Three lower bounds compared for a three-term power-law potential in four dimensions

(a) A particle in four dimensions has H = −∇² + V with V = 4r⁴ + r²/4 + 3/r² (ħ²/2m = 1). E₀ is its lowest energy. Bound E₀ by a solvable potential, by a factorization and by Temple's inequality.
(b) As in (a), with V = 4r⁴ + 9r² + 3/r².

Bounds are rounded outwards (lower ones down, upper ones up), and energy variances are rounded up. Gaps, percentages and ratios of misses come from the rounded numbers as printed.

(a) The ground state has no node, so work among radial states. Here ∇²ψ = ψ″ + 3ψ′/r, with weight r³.

The isotonic potential V₀ = 9r² + 3/r² has levels eₙ = 3(4n + 6). Since
  V − V₀ + 24/5 = 4r⁴ − 35r²/4 + 24/5 = 4(r² − 35/32)² + 19/1280 ≥ 0
min–max gives E₀ ≥ 18 − 24/5 = 66/5.

For real W(r), integrating ‖ψ′ + Wψ‖² by parts gives H = A†A + U, with A = d/dr + W and U = V + div W − W², where div W = W′ + 3W/r (it is enough to treat ψ that vanish near r = 0). As A†A ≥ 0, E₀ ≥ inf U, and a number lies under U if the difference can be written with no negative term. With W = kr² + br + a/r, U = (4 − k²)r⁴ − 2bkr³ + (1/4 − b²)r² + (5k − 2ak)r + 4b − 2ab + (−a² + 2a + 3)/r², and inf U is largest near a = −0.887, b = 1.57 and k = 1.35. For W = 4r²/3 + 8r/5 − 9/(10r),
  div W = 20r/3 + 32/5 − 9/(5r²) and W² = 16r⁴/9 + 64r³/15 + 64r²/25 − 12r/5 − 72/25 + 81/(100r²)
  U = 20r⁴/9 − 64r³/15 − 231r²/100 + 136r/15 + 232/25 + 39/(100r²)
  r²(U − 43/3) = 20r⁶/9 − 64r⁵/15 − 231r⁴/100 + 136r³/15 − 379r²/75 + 39/100 = (r − 3/5)²[(r − 6/5)²(20r²/9 + 56r/15 + 9223/12750) + (169/25500)(r − 163/65)²] + 4r²/1875 + r/625 ≥ 0
so E₀ ≥ 43/3 > 14.333.

Let E₁ be the next level in this sector. The isotonic potential V₀ = 9r² + 3/r² has levels eₙ = 3(4n + 6). Since
  V − V₀ + 29/6 = 4r⁴ − 35r²/4 + 29/6 = 4(r² − 35/32)² + 37/768 ≥ 0
min–max gives E₁ ≥ 30 − 29/6 = 151/6. If E₁ ≥ ρ, then (H − E₀)(H − ρ) ≥ 0, so a state of mean energy η < ρ and variance σ² gives Temple's bounds η − σ²/(ρ − η) ≤ E₀ ≤ η.

For ψ = φ = r e^(−7r²/4), (H − 21)ψ = (4r⁴ − 12r²)φ. Averaging over the normalized φ², ⟨rⁿ⁺²⟩/⟨rⁿ⟩ = (n + 6)/7, so ⟨r²⟩ = 6/7, ⟨r⁴⟩ = 48/49, ⟨r⁶⟩ = 480/343 and ⟨r⁸⟩ = 5760/2401. Then
  (ψ, (H − 21)ψ) = ⟨4r⁴ − 12r²⟩ = 192/49 − 72/7 = −312/49
  ‖(H − 21)ψ‖² = ⟨16r⁸ − 96r⁶ + 144r⁴⟩ = 92160/2401 − 46080/343 + 6912/49 = 108288/2401
so η = 21 − 312/49 = 717/49 and σ² = 108288/2401 − (312/49)² < 4.56. Thus E₀ ≥ 717/49 − 4.56/(151/6 − 717/49) > 14.199.

So 14.333 ≤ E₀ ≤ 14.633, a gap of 3.8% of the zero-point energy (7.99). Numerically (uncertified) E₀ ≈ 14.4118. On the same scale the lower bounds 13.200, 14.333 and 14.199 miss it by 15%, 0.99% and 2.7%, and the upper by 2.8%. Here the factorization comes 0.2128/0.0788 ≈ 2.7 times closer than Temple's inequality.

(b) The isotonic potential V₀ = 16r² + 3/r² has levels eₙ = 4(4n + 6). Since
  V − V₀ + 49/16 = 4r⁴ − 7r² + 49/16 = 4(r² − 7/8)² ≥ 0
min–max gives E₀ ≥ 24 − 49/16 = 335/16.

With W = br + a, U = 4r⁴ + (9 − b²)r² − 2abr + 4b − a² + 3a/r + 3/r², and inf U is largest near a = −2.70 and b = 5.85. For W = 23r/4 − 21/8,
  div W = 23 − 63/(8r) and W² = 529r²/16 − 483r/16 + 441/64
  U = 4r⁴ − 385r²/16 + 483r/16 + 1031/64 − 63/(8r) + 3/r²
  r²(U − 531/25) = 4r⁶ − 385r⁴/16 + 483r³/16 − 8209r²/1600 − 63r/8 + 3 = (r − 5/8)²[(r − 9/8)²(4r² + 14r + 49/16) + 4(r − 109/128)² + 18499/102400] + (1/2)(r − 3/4)² + 61r/20480 + 35/32768 ≥ 0
so E₀ ≥ 531/25 = 21.24.

The isotonic potential V₀ = 16r² + 3/r² has levels eₙ = 4(4n + 6). Since
  V − V₀ + 25/8 = 4r⁴ − 7r² + 25/8 = 4(r² − 7/8)² + 1/16 ≥ 0
min–max gives E₁ ≥ 40 − 25/8 = 295/8.

For ψ = (1 + 5r²/6)φ with φ = r e^(−5r²/2), (H − 22)ψ = (10r⁶/3 − 28r⁴/3 + 22r²/3 − 2)φ. Averaging over the normalized φ², ⟨rⁿ⁺²⟩/⟨rⁿ⟩ = (n + 6)/10, so ⟨r²⟩ = 3/5, ⟨r⁴⟩ = 12/25, ⟨r⁶⟩ = 12/25, ⟨r⁸⟩ = 72/125, ⟨r¹⁰⟩ = 504/625 and ⟨r¹²⟩ = 4032/3125. Then
  ‖ψ‖² = ⟨25r⁴/36 + 5r²/3 + 1⟩ = 1/3 + 1 + 1 = 7/3
  (ψ, (H − 22)ψ) = ⟨25r⁸/9 − 40r⁶/9 − 29r⁴/9 + 17r²/3 − 2⟩ = 8/5 − 32/15 − 116/75 + 17/5 − 2 = −17/25
  ‖(H − 22)ψ‖² = ⟨100r¹²/9 − 560r¹⁰/9 + 136r⁸ − 1352r⁶/9 + 820r⁴/9 − 88r²/3 + 4⟩ = 1792/125 − 6272/125 + 9792/125 − 5408/75 + 656/15 − 88/5 + 4 = 196/375
so η = 22 + (−17/25)/(7/3) = 3799/175 and σ² = (196/375)/(7/3) − (51/175)² < 0.14. Thus E₀ ≥ 3799/175 − 0.14/(295/8 − 3799/175) > 21.6993.

So 21.6993 ≤ E₀ ≤ 21.7086, a gap of 0.091% of the zero-point energy (10.2). Numerically (uncertified) E₀ ≈ 21.70522. On the same scale the lower bounds 20.9375, 21.2400 and 21.6993 miss it by 7.5%, 4.6% and 0.058%, and the upper by 0.033%. Here Temple's inequality comes 0.46522/0.00592 ≈ 79 times closer than the factorization.